Stretching zero-point energy of methylglyoxal

Consider the 8 bonds of methylglyoxal (SMILES CC(=O)C=O), with the dihedral O–C–C–O near 180°, leaving out all other motion: 1 is C–C (1.505 Å, a = 1.87 Å⁻¹); 2 is C–O (1.210 Å, a = 2.2 Å⁻¹); 3 is C–C (1.539 Å, a = 1.99 Å⁻¹); 4 is C–O (1.203 Å, a = 2.21 Å⁻¹); 5 and 6 are C–H (1.102 Å, a = 1.92 Å⁻¹); 7 is C–H (1.097 Å, a = 1.91 Å⁻¹); 8 is C–H (1.120 Å, a = 1.98 Å⁻¹). With Δrᵢ a bond's extension and aᵢ its Morse parameter, let xᵢ = aᵢΔrᵢ ∈ ℝ, pᵢ = −i∂/∂xᵢ and yᵢ = 1 − exp(−xᵢ). Wilson's kinetic matrix and B3LYP/def2-SVP force constants, rounded and without couplings under 0.4%, give symmetric matrices g and f. In cm⁻¹, H = p·gp + y·fy, with

p·gp = 9.82p₁² + 11.9p₂² + 11.1p₃² + 12p₄² + 66.8(p₅² + p₆²) + 66.1p₇² + 71.1p₈² − 6.7p₁p₂ − 4.7p₁p₃ − 3.4(p₁p₅ + p₁p₆ + p₁p₇) − 5.8p₂p₃ − 6.8(p₃p₄ + p₄p₈) − 4.3p₃p₈ − 2.9p₅p₆ − 3.6(p₅p₇ + p₆p₇),
y·fy = 32100y₁² + 71100y₂² + 23100y₃² + 72700y₄² + 36100(y₅² + y₆²) + 37700y₇² + 30400y₈² + 8700y₁y₂ + 2500y₁y₃ + 820y₁y₄ + 890(y₁y₅ + y₁y₆) + 370y₁y₇ + 9300y₂y₃ + 1200y₂y₈ + 8200y₃y₄ − 230(y₃y₅ + y₃y₆) + 6100y₄y₈ + 360y₅y₆.

Bound its lowest eigenvalue E. All claims are about this model, not about experiment.

Bounds, including any figure marked "at least", are rounded outwards (lower ones down, upper ones up); within lower bounds, ε and d·η/2 are rounded up, and the bonds' energies down. The percentages below come from the printed numbers.

Uncoupled, each bond would be a Morse oscillator with energy √(gᵢᵢfᵢᵢ) − gᵢᵢ/4, in all 558.991 + 916.857 + 503.594 + 931.024 + 2·1536.194 + 1562.072 + 1452.409 = 8997.335. Since |2gᵢⱼpᵢpⱼ| ≤ ε(gᵢᵢpᵢ² + gⱼⱼpⱼ²) for ε = |gᵢⱼ|/√(gᵢᵢgⱼⱼ), and likewise for f, paying for the cross terms leaves the shares (0.263, 0.437, 0.149, 0.588, 0.883, 0.883, 0.877, 0.806) of the gᵢᵢ and (0.819, 0.78, 0.73, 0.825, 0.977, 0.977, 0.994, 0.922) of the fᵢᵢ. So E ≥ 259.92 + 535.72 + 166.58 + 648.77 + 2·1427.59 + 1459.39 + 1253.04 = 7178.6, and with one quantum in bond 3 the next level is at least 7509.3.

Completing a square with any vector field F(x) gives p·gp ≥ div F − F·g⁻¹F. Take F = N(y − η) for a matrix N with diagonal d, so that div F = Σdᵢ(1 − yᵢ), and put η = f⁻¹d/2. What remains is a quadratic form, and

E ≥ tr N − d·η/2 whenever f − Nᵀg⁻¹N ⪰ 0.

For N = diag(298, 658.7, 249.9, 749.8, 1472.2, 1472.2, 1487.8, 1370.2) that matrix has the pivots 20500, 23100, 14900, 15900, 3120, 2770, 1620, 20.3, and E ≥ 7758.8 − 63.40. The choice N = √(gf) makes the matrix vanish. Its trace is half the sum of the harmonic frequencies 799.2, 1134.5, 1830.9, 1856.1, 2936.3, 3046.5, 3131.5, 3189.7, which before their rounding is at least 8962.37. It has d = (532.19, 899.87, 463.15, 918.73, 1552.23, 1552.23, 1577.99, 1465.98) and η = (0.00650, 0.00521, 0.00798, 0.00485, 0.0213, 0.0213, 0.0209, 0.0235), whose unrounded values give d·η/2 ≤ 75.00.

From above, take the product of exp(−bᵢ(1 − mᵢ)xᵢ + bᵢyᵢ), with b = (57.17, 77.3, 45.62, 77.84, 23.25, 23.25, 23.88, 20.68) and means ⟨y⟩ = m = (0.00691, 0.00527, 0.00887, 0.0049, 0.0213, 0.0213, 0.0209, 0.0236). Its energy is 4462.55 (kinetic) + 4462.05 (variances) + 75.76 (m·fm). Ritz's method multiplies it by polynomials in y. Each distance below is to the best opposite bound, 8887.37 or 8887.87, relative to the anharmonic correction 75.00.

method | bound | distance | time
N diagonal | ≥ 7695.40 | 1590% | 60 ms
N on bonds that meet (32 entries) | ≥ 8859.7 | 38% | 70 ms
N full (64 entries) | ≥ 8887.37 | 0.67% | 30 ms
degree 0 (1 function) | ≤ 9000.4 | 151% | 50 ms
degree 2 (45 functions) | ≤ 8897.2 | 13% | 60 ms
degree 4 (495 functions) | ≤ 8888.7 | 1.8% | 100 ms
degree 6 (3003 functions) | ≤ 8887.87 | 0.67% | 300 ms

Temple's inequality cannot start, since 7509.3 is 1380 below the trial energy. So 8887.37 ≤ E ≤ 8887.87 for methylglyoxal, and the uncoupled value is too high by at least 100.

Forcing some entries of N to zero, and maximizing its trace again, shows what the 5 kinds of pair with the largest |NᵢⱼNⱼᵢ| are worth; the loss is the fall in the lower bound. Couplings are relative to the geometric mean of the diagonal, and the correlation of the y's is the Ritz state's.

pairs | bonds | in g | in f | correlation | loss
(1,2) | C–C, C–O | −0.310 | 0.091 | −0.197 | 170
(1,3) | C–C, C–C | −0.225 | 0.046 | −0.152 | 120
(3,4) | C–C, C–O | −0.295 | 0.100 | −0.195 | 130
(2,3) | C–O, C–C | −0.252 | 0.115 | −0.182 | 100
(3,8) | C–C, C–H | −0.077 | 0 | −0.031 | 51

For other masses, recalculate the full N, and the Ritz value at degree 6 with b and m adapted to the new g. A deuteron on bond 5 makes g₅₅ = 35.99 and 8480.78 ≤ E ≤ 8481.28. A deuteron on bond 7 makes g₇₇ = 35.61 and 8473.85 ≤ E ≤ 8474.35. A deuteron on bond 8 makes g₈₈ = 38.34 and 8499.62 ≤ E ≤ 8500.15. In this model deuterium therefore prefers bond 7 (C–H), by at least 6.4 cm⁻¹.

Gaps and ratios use the printed bounds unless stated. Intermediate decimals and uncertified values are each rounded from full precision. The final lower bound is that of the full N, kept to eight decimals.